A ladder of bounds on the lowest ¹Σ⁺, ³Σ⁺ and ³Π levels of BLiH⁷⁺ (line with spacings R and 2R, R = 0.8 bohr)

Two electrons move in the continuum around fixed nuclei: H, Li and B lie on a line in that order, with spacings R and 2R, where R = 0.8. In atomic units Ĥ = h₁ + h₂ + 1/r₁₂, with h = −∇²/2 − 1/r_H − 3/r_Li − 5/r_B. Energies omit the nuclear repulsion, 3/0.8 + 15/1.6 + 5/2.4 ≈ 15.208. The point group is C∞v, of whose rotations about the z axis only multiples of 45° are used to sort the states. In each of the sectors ¹Σ⁺ (totally symmetric), ³Σ⁺ and ³Π (transforming like x), the levels are E₀ ≤ E₁ ≤ …, with each multiplet counted once. Enclose E₀.

Bounds are rounded outwards (lower ones and ρ down, upper ones up). Percentage gaps come from the printed numbers.

The simplest bound unites the centres. With the hydrogen-like g_A = −∇²/2 − 9/r_A, h = (1/9)g_H + (1/3)g_Li + (5/9)g_B, so dropping the repulsion and filling each g's shells gives at least −81 for singlets (1s²) and −50.625 for triplets (1s 2s). The states of h below −3.14 are counted by the eigenvalues above 1 of its Birman–Schwinger kernel. Expanding that in 1518 Sturmians, with a bound on the rest, shows that eigenvalue number 13 is at most 0.968, so there are only 12: 6×σ + 2×π + δ. Gaussian orbitals |i⟩ approximate those, and 5×σ + 2×π more, marked °, allow for correlation. Bounds on their residuals prove h ≥ Σ eᵢ|i⟩⟨i| − 3.14(1 − P), where P projects on all 21. These are the main ones used below, with their radius about the centre of charge, their mean inverse distance from each kind of centre (which shows where they sit) and their e:

orbital | √⟨r²⟩ | ⟨1/r_H⟩ | ⟨1/r_Li⟩ | ⟨1/r_B⟩ | e
1σ | 0.863 | 0.42 | 0.63 | 4.99 | −14.801
2σ | 0.945 | 1.20 | 3.00 | 0.67 | −8.881
3σ | 0.999 | 0.81 | 1.13 | 1.25 | −5.799
1π | 1.18 | 0.47 | 0.70 | 1.20 | −5.402
4σ | 1.6 | 0.36 | 0.49 | 1.30 | −4.839
5σ | 1.8 | 1.29 | 1.18 | 0.54 | −4.229
2π | 1.5 | 0.74 | 0.96 | 0.75 | −4.206
3π° | 1.3 | 0.64 | 1.14 | 1.27 | −2.587
4π° | 1.4 | 0.62 | 1.05 | 1.58 | −1.691

¹Σ⁺ has 11·12/2 (σ⊗σ) + 4·5/2 (π⊗π) + 1·2/2 (δ⊗δ) = 77 configurations. ³Σ⁺ has 11·10/2 (σ⊗σ) + 4·3/2 (π⊗π) = 61 configurations. ³Π has 11·4 (σ⊗π) + 4·1 (π⊗δ) = 48 configurations. Without repulsion a configuration has its bare energy, the sum of its e. A state with an electron outside P is only known to lie above −14.801 − 3.14 = −17.941, a ceiling on every bound from these orbitals. Bazley's projection restores part of the repulsion: by Cauchy–Schwarz, 1/r₁₂ is at least the operator that is (Q r₁₂ Q)⁻¹ on a set Q of configurations and 0 elsewhere, so that replacement lowers every level.

Alone in Q, a configuration is lifted by 1/⟨r₁₂⟩, which is less than its true ⟨1/r₁₂⟩, while the others stay at their bare energies. The lowest few are:

sector | configuration | bare | ⟨r₁₂⟩ | bare + 1/⟨r₁₂⟩ | ⟨1/r₁₂⟩
¹Σ⁺ | (1σ)² | −14.801 − 14.801 = −29.602 | 0.4384 | −27.32 | 3.12
¹Σ⁺ | 1σ 2σ | −14.801 − 8.881 = −23.682 | 1.632 | −23.07 | 0.669
¹Σ⁺ | 1σ 3σ | −14.801 − 5.799 = −20.600 | 1.182 | −19.75 | 1.24
¹Σ⁺ | 1σ 4σ | −14.801 − 4.839 = −19.640 | 1.113 | −18.74 | 1.26
³Σ⁺ | 1σ 2σ | −14.801 − 8.881 = −23.682 | 1.636 | −23.07 | 0.655
³Σ⁺ | 1σ 3σ | −14.801 − 5.799 = −20.600 | 1.225 | −19.78 | 1.03
³Σ⁺ | 1σ 4σ | −14.801 − 4.839 = −19.640 | 1.146 | −18.77 | 1.05
³Σ⁺ | 1σ 5σ | −14.801 − 4.229 = −19.030 | 2.271 | −18.59 | 0.530
³Π | 1σ 1π | −14.801 − 5.402 = −20.203 | 1.113 | −19.30 | 1.09
³Π | 1σ 2π | −14.801 − 4.206 = −19.007 | 1.748 | −18.43 | 0.708
³Π | 1σ 3π° | −14.801 − 2.587 = −17.388 | 1.389 | −16.67 | 1.03
³Π | 1σ 4π° | −14.801 − 1.691 = −16.492 | 1.373 | −15.76 | 1.19

With Q made of all configurations of the lowest orbitals (8.9 s in all), each sector's first two levels are bounded as follows:

orbitals | size of Q in ¹Σ⁺ | E₀ ≥ | E₁ ≥ | size of Q in ³Σ⁺ | E₀ ≥ | E₁ ≥ | size of Q in ³Π | E₀ ≥ | E₁ ≥
1 | 1 | −27.322 | −23.682 | 0 | −23.682 | −20.600 | 0 | −20.203 | −19.007
2 | 3 | −27.318 | −23.067 | 1 | −23.071 | −20.600 | 0 | −20.203 | −19.007
3 | 6 | −27.286 | −23.046 | 3 | −23.054 | −19.752 | 0 | −20.203 | −19.007
5 | 7 | −27.282 | −23.046 | 3 | −23.054 | −19.752 | 3 | −19.304 | −19.007
7 | 16 | −27.241 | −23.041 | 10 | −23.049 | −19.731 | 5 | −19.300 | −19.007
12 | 25 | −27.222 | −23.040 | 16 | −23.047 | −19.698 | 14 | −19.283 | −18.376
16 | 43 | −27.160 | −23.032 | 31 | −23.040 | −19.685 | 27 | −19.253 | −18.373
21 | 77 | −26.942 | −23.028 | 61 | −23.038 | −19.644 | 48 | −19.228 | −18.322

For a normalized ψ of K symmetrized correlated Gaussians, λ = ⟨Ĥ⟩ is an upper bound and r = (Ĥ − λ)ψ is the residual. If λ < ρ ≤ E₁, then (Ĥ − E₀)(Ĥ − ρ) ≥ 0, which gives Temple's E₀ ≥ λ − ‖r‖²/(ρ − λ). Even with half its kinetic energy, h is certified to stay above −32. So with T the electrons' kinetic energy and any s > 0, Ĥ + c ≥ (T + s)/2 for c = 64 + s/2. Dividing the product by Ĥ + c discounts the residual's short wavelengths, and gives the weighted bound E₀ ≥ λ − μ(ρ + c)/(ρ − λ) for a certified μ ≥ 2⟨r|(T + s)⁻¹|r⟩. Both norms are rounded up far enough to cover the rounding of λ.

¹Σ⁺ has ρ = −23.028, s = 20 and c = 74:

K | λ | ‖r‖² | μ | Temple's bound | weighted bound | seconds
2 | −26.103 | 299 | 1.10 | −123.4 | −44.337 | 0.04
4 | −26.498 | 207 | 0.295 | −86.2 | −30.832 | 0.08
8 | −26.619 | 98.2 | 0.0349 | −54.0 | −27.115 | 0.2
16 | −26.6330 | 45.7 | 0.00658 | −39.4 | −26.7261 | 0.4
32 | −26.63547 | 20.2 | 0.000615 | −32.24 | −26.64416 | 0.9
64 | −26.635715 | 5.71 | 3.48×10⁻⁵ | −28.22 | −26.636207 | 2.6
128 | −26.6357286 | 3.23 | 3.03×10⁻⁶ | −27.532 | −26.6357715 | 7.9

In the last row ρ − λ = 3.6077286, so the weighted bound subtracts 3.03×10⁻⁶·50.972/3.6077286 ≤ 0.0000429.

³Σ⁺ has ρ = −19.644, s = 20 and c = 74:

K | λ | ‖r‖² | μ | Temple's bound | weighted bound | seconds
4 | −22.749 | 151 | 0.440 | −71.4 | −30.452 | 0.07
8 | −22.961 | 106 | 0.119 | −55.0 | −24.912 | 0.2
16 | −23.019 | 44.5 | 0.0244 | −36.3 | −23.412 | 0.4
32 | −23.0303 | 25.9 | 0.00386 | −30.68 | −23.0923 | 0.9
64 | −23.03183 | 9.22 | 0.000352 | −25.76 | −23.03748 | 2.5
128 | −23.031967 | 3.24 | 2.75×10⁻⁵ | −23.989 | −23.032409 | 7.4
256 | −23.0319761 | 2.07 | 4.55×10⁻⁶ | −23.643 | −23.0320491 | 26

In the last row ρ − λ = 3.3879761, so the weighted bound subtracts 4.55×10⁻⁶·54.356/3.3879761 ≤ 0.0000730.

³Π has ρ = −18.322, s = 20 and c = 74 (its Gaussians also reach ³Φ, which Bazley's bound puts above −17.941):

K | λ | ‖r‖² | μ | Temple's bound | weighted bound | seconds
4 | −18.980 | 128 | 0.248 | −213.6 | −39.966 | 0.1
8 | −19.136 | 79.1 | 0.0900 | −116.4 | −25.293 | 0.3
16 | −19.187 | 43.7 | 0.0162 | −69.8 | −20.230 | 0.7
32 | −19.197 | 21.8 | 0.00304 | −44.2 | −19.391 | 1.5
64 | −19.1990 | 8.35 | 0.000396 | −28.73 | −19.2242 | 4.0
128 | −19.19915 | 3.37 | 7.34×10⁻⁵ | −23.05 | −19.20381 | 12
256 | −19.19917 | 2.74 | 2.85×10⁻⁵ | −22.33 | −19.20098 | 42

In the last row ρ − λ = 0.87717, so the weighted bound subtracts 2.85×10⁻⁵·55.678/0.87717 ≤ 0.00181.

Here are the lower bounds together. In brackets is each one's gap to the best upper bound, relative to the ionization energy (the ion's ground energy, from a separate trial function, less this level's upper bound: −14.799 + 26.635 = 11.836 for ¹Σ⁺, −14.799 + 23.031 = 8.232 for ³Σ⁺, −14.799 + 19.199 = 4.400 for ³Π).

method | ¹Σ⁺ | ³Σ⁺ | ³Π
united centres | −81 (459%) | −50.625 (335%) | −50.625 (714%)
bare | −29.602 (25%) | −23.682 (7.9%) | −20.203 (23%)
Bazley, one configuration | −27.322 (5.8%) | −23.071 (0.47%) | −19.305 (2.4%)
Bazley, 21 orbitals | −26.942 (2.6%) | −23.038 (0.073%) | −19.228 (0.66%)
Temple | −27.532 (7.6%) | −23.643 (7.4%) | −22.33 (71%)
weighted | −26.6357715 (0.00036%) | −23.0320491 (0.00089%) | −19.20098 (0.041%)
E₀ ∈ | [−26.6357715, −26.6357286] | [−23.0320491, −23.0319761] | [−19.20098, −19.19917]

³Σ⁺ − ¹Σ⁺ is in [3.6036795, 3.6037954], and the first row whose bound on ³Σ⁺ proves that order is "bare". ³Π − ¹Σ⁺ is in [7.4347486, 7.4366015], and the first row whose bound on ³Π proves that order is "bare". Adding at least 15.208 for the centres puts ¹Σ⁺ above −11.428, at least 10.544 above separated ground-state B³⁺ + Li³⁺ + H⁺ (at most −(5 − 5/16)² ≤ −21.972, by a screened 1s² trial function). Adding at least 15.208 for the centres puts ³Σ⁺ above −7.825, at least 9.175 above separated ground-state B⁴⁺ + Li²⁺ + H⁺ (−25/2 − 9/2 = −17). The lowest triplet is ³Σ⁺, as the same methods give ³Π ≥ −19.20098 and at least −17.941 in every other sector. The last trial functions have these means, which are not bounds (Σ runs over the electrons, and equivalent centres are averaged):

state | kinetic energy | r₁₂ | 1/r₁₂ | Σ1/r_H | Σ1/r_Li | Σ1/r_B
¹Σ⁺ | 21.952 | 0.485 | 2.805 | 0.839 | 1.264 | 9.352
³Σ⁺ | 17.156 | 1.67 | 0.639 | 1.653 | 3.655 | 5.642
³Π | 14.788 | 1.35 | 0.903 | 0.962 | 1.415 | 5.937